Klein–Gordon levels of a spinless particle in the Yukawa potential, from both sides

In the continuum in three dimensions (ħ = c = 1, unit mass), (E − V)²ψ = (1 − ∇²)ψ with V = −0.35e^(−0.005r)/r. The less singular solution is taken at r = 0. Bound the lowest positive E for ℓ = 0, ℓ = 1 and ℓ = 2. Errors are relative to the binding energy 1 − E.

Bounds are rounded outwards (lower ones down, upper ones up). Errors come from the printed numbers.

In each sector, and for any φ(r), completing a square gives 1 − ∇² ≥ M = 1 + φ′ + (2ℓ + 2)φ/r − φ². A solution needs (E − V)² ≥ M somewhere, and V ≤ 0, so E ≥ inf L with L = V + √M. From above, a trial energy E < 1 is at or above the level once ⟨(E − V)²⟩ ≥ 1 + ⟨p²⟩ in some state, so any reduced radial function u gives E ≤ ⟨V⟩ + √(1 + ⟨p²⟩ − ⟨V²⟩ + ⟨V⟩²). From a simple start, and with coefficients from convex optimization, each step adds the term that does best and can be rounded and proved in interval arithmetic, with near ties going to the shorter formula. A few of the others, picked by rank, are compared with it, using unrounded and uncertified optima. The tables give L at a few radii, the lower bound's error, and the time to round and prove it. Errors are measured from the middle of a validated node count's interval.

Take ℓ = 0. As V ≥ −0.35/r, N = ½ + √(0.25 − 0.1225) ≈ 0.857071 gives E ≥ N/√(N² + 0.1225) ≥ 0.9257 (2.5%).
1. With φ = 0.147/r + 0.376, M = 0.125391/r² + 0.641456/r + 0.858624 and L ≥ 0.92661, tightest at r ≈ 0.97 and ∞.
2. Adding 1/(10 + r) removes 83% of the error. That gain would be 96% as large with e^(−0.1r) and 42% with e^(−2r). With φ = 0.14293/r + 0.374 + 0.05/(10 + r), M = 0.1225010151/r² + 0.64108836/r + 0.860124 + 0.085707/(r(10 + r)) − 0.0374/(10 + r) − 0.0525/(10 + r)² and L ≥ 0.92736, tightest at r ≈ 2.2.
3. Adding r/(100 + r²) removes 94% of the error. That gain would be 99.7% as large with r e^(−0.1r) and 47% with 1/(1 + r). With φ = 0.14293/r + 0.3738 + 0.0436/(10 + r) + 0.0314r/(100 + r²), φ′ + 2φ/r = 0.14293/r² + 0.7476/r + 0.0436(20 + r)/(r(10 + r)²) + 0.0314(300 + r²)/(100 + r²)² and L ≥ 0.9275079, tightest at r ≈ 1.4 and 5.3.
4. Adding r/(4 + r²) removes 44% of the error. That gain would be 84% as large with e^(−r) and 55% with e^(−0.2r). With φ = 0.14293/r + 0.37379 + 0.0427/(10 + r) + 0.0313r/(100 + r²) + 0.000273r/(4 + r²), φ′ + 2φ/r = 0.14293/r² + 0.74758/r + 0.0427(20 + r)/(r(10 + r)²) + 0.0313(300 + r²)/(100 + r²)² + 0.000273(12 + r²)/(4 + r²)² and L ≥ 0.9275118, tightest at r ≈ 1.5 and 4.8.
A node count gives 0.92751675 < E < 0.92751676.
step | L(0.3) | L(1.3) | L(3) | L(5.5) | L(10) | error | time
1 | 0.93033 | 0.92677 | 0.92736 | 0.92773 | 0.92797 | 1.3% | 60 ms
2 | 0.92836 | 0.92745 | 0.92740 | 0.92759 | 0.92790 | 0.22% | 0.1 s
3 | 0.9275894 | 0.9275080 | 0.9275136 | 0.9275081 | 0.9275864 | 0.012% | 0.3 s
4 | 0.9275145 | 0.9275120 | 0.9275136 | 0.9275131 | 0.9275966 | 0.0068% | 0.5 s
u = r e^(−0.43r) has ⟨p²⟩ = 0.1849, ⟨V⟩ = −556549/3741125 ≈ −0.14877 and ⟨V²⟩ = 3895843/87000000 ≈ 0.04478, so the root is about 1.07808 and E ≤ 0.9294 (2.6%). u = r^0.86 e^(−0.379r) has ⟨p²⟩ ≈ 0.19950139, ⟨V⟩ ≈ −0.15250976 and ⟨V²⟩ ≈ 0.05630090, so the root is about 1.08002765 and E ≤ 0.9275179 (0.0016%). The Schrödinger level, near 0.94048 with its rest mass, is too high by about 18%.

Take ℓ = 1. As V ≥ −0.35/r, N = ½ + √(2.25 − 0.1225) ≈ 1.95860 gives E ≥ N/√(N² + 0.1225) ≥ 0.9844 (12%).
1. With φ = 0.12/r + 0.1686, M = 0.3456/r² + 0.633936/r + 0.97157404 and L ≥ 0.98568, tightest at r ≈ 8.2 and ∞.
2. Adding r e^(−0.05r) removes 88% of the error. That gain would be 98% as large with r/(400 + r²). With φ = 0.08/r + 0.1664 + 0.00099r e^(−0.05r), M = 0.2336/r² + 0.638976/r + 0.97231104 + 0.0047916e^(−0.05r) − 0.000378972r e^(−0.05r) − 0.0000009801r²e^(−0.1r) and L ≥ 0.986046, tightest at r ≈ 6.4 and 20.
3. Adding r/√(100 + r²) removes 71% of the error. That gain would be 99% as large with r/(25 + r²). With φ = 0.0415/r + 0.1763 + 0.0011r e^(−0.05r) − 0.010346r/√(100 + r²), φ′ + 4φ/r = 0.1245/r² + 0.7052/r + 0.000055(100 − r)e^(−0.05r) − 0.041384(125 + r²)/(100 + r²)^(3/2) and L ≥ 0.986082, tightest at r ≈ 6.8 and 18.
A node count gives 0.986096577 < E < 0.986096579.
step | L(3) | L(7.7) | L(13) | L(20) | L(30) | error | time
1 | 0.99019 | 0.98570 | 0.98590 | 0.98623 | 0.98650 | 3.0% | 50 ms
2 | 0.987067 | 0.986060 | 0.986072 | 0.986046 | 0.986130 | 0.36% | 90 ms
3 | 0.986214 | 0.986084 | 0.986092 | 0.986084 | 0.986180 | 0.10% | 0.3 s
u = r² e^(−0.18r) has ⟨p²⟩ = 0.0324, ⟨V⟩ ≈ −0.02980912 and ⟨V²⟩ = 964467/791453125 ≈ 0.00121860, so the root is about 1.01590845 and E ≤ 0.9860994 (0.020%). u = r^1.96 e^(−0.176r) has ⟨p²⟩ ≈ 0.0322576461, ⟨V⟩ ≈ −0.0297380491 and ⟨V²⟩ ≈ 0.0012218786, so the root is about 1.0158346908 and E ≤ 0.986096642 (0.00046%).

Take ℓ = 2. As V ≥ −0.35/r, N = ½ + √(6.25 − 0.1225) ≈ 2.97538 gives E ≥ N/√(N² + 0.1225) ≥ 0.99315 (31%).
1. With φ = 0.3/r + 0.1045, M = 1.41/r² + 0.5643/r + 0.98907975 and L ≥ 0.99452, tightest at r ≈ 20 and ∞.
2. Adding r e^(−0.02r) removes 89% of the error. That gain would be 98% as large with r/(2500 + r²). With φ = 0.17/r + 0.102 + 0.000572r e^(−0.02r), M = 0.8211/r² + 0.57732/r + 0.989596 + 0.00380952e^(−0.02r) − 0.000128128r e^(−0.02r) − 0.000000327184r²e^(−0.04r) and L ≥ 0.99475, tightest at r ≈ 18 and 49.
3. Adding r e^(−0.1r) removes 92% of the error. That gain would be 95% as large with e^(−0.05r). With φ = 0.08/r + 0.102 + 0.0006244r e^(−0.02r) + 0.00112r e^(−0.1r), φ′ + 6φ/r = 0.4/r² + 0.612/r + 0.000012488(350 − r)e^(−0.02r) + 0.000112(70 − r)e^(−0.1r) and L ≥ 0.9947767, tightest at r ≈ 25 and 41.
A node count gives 0.9947788815 < E < 0.9947788816.
step | L(10) | L(19) | L(29) | L(42) | L(60) | error | time
1 | 0.99608 | 0.99453 | 0.99465 | 0.99490 | 0.99512 | 5.0% | 40 ms
2 | 0.995097 | 0.994753 | 0.994770 | 0.994755 | 0.994764 | 0.55% | 0.1 s
3 | 0.9947790 | 0.9947779 | 0.9947770 | 0.9947767 | 0.9947928 | 0.042% | 0.2 s
u = r³ e^(−0.12r) has ⟨p²⟩ = 9/625 = 0.0144, ⟨V⟩ ≈ −0.01237083 and ⟨V²⟩ ≈ 0.00019178, so the root is about 1.00715503 and E ≤ 0.9947842 (0.10%). u = r^2.96 e^(−0.115r) has ⟨p²⟩ ≈ 0.0135853384, ⟨V⟩ ≈ −0.0119724000 and ⟨V²⟩ ≈ 0.0001804540, so the root is about 1.0067513212 and E ≤ 0.994778922 (0.00077%).

Without the node counts, the best bounds above put the steps from one of these levels to the next between 0.058564 and 0.058585, and between 0.008680 and 0.008697.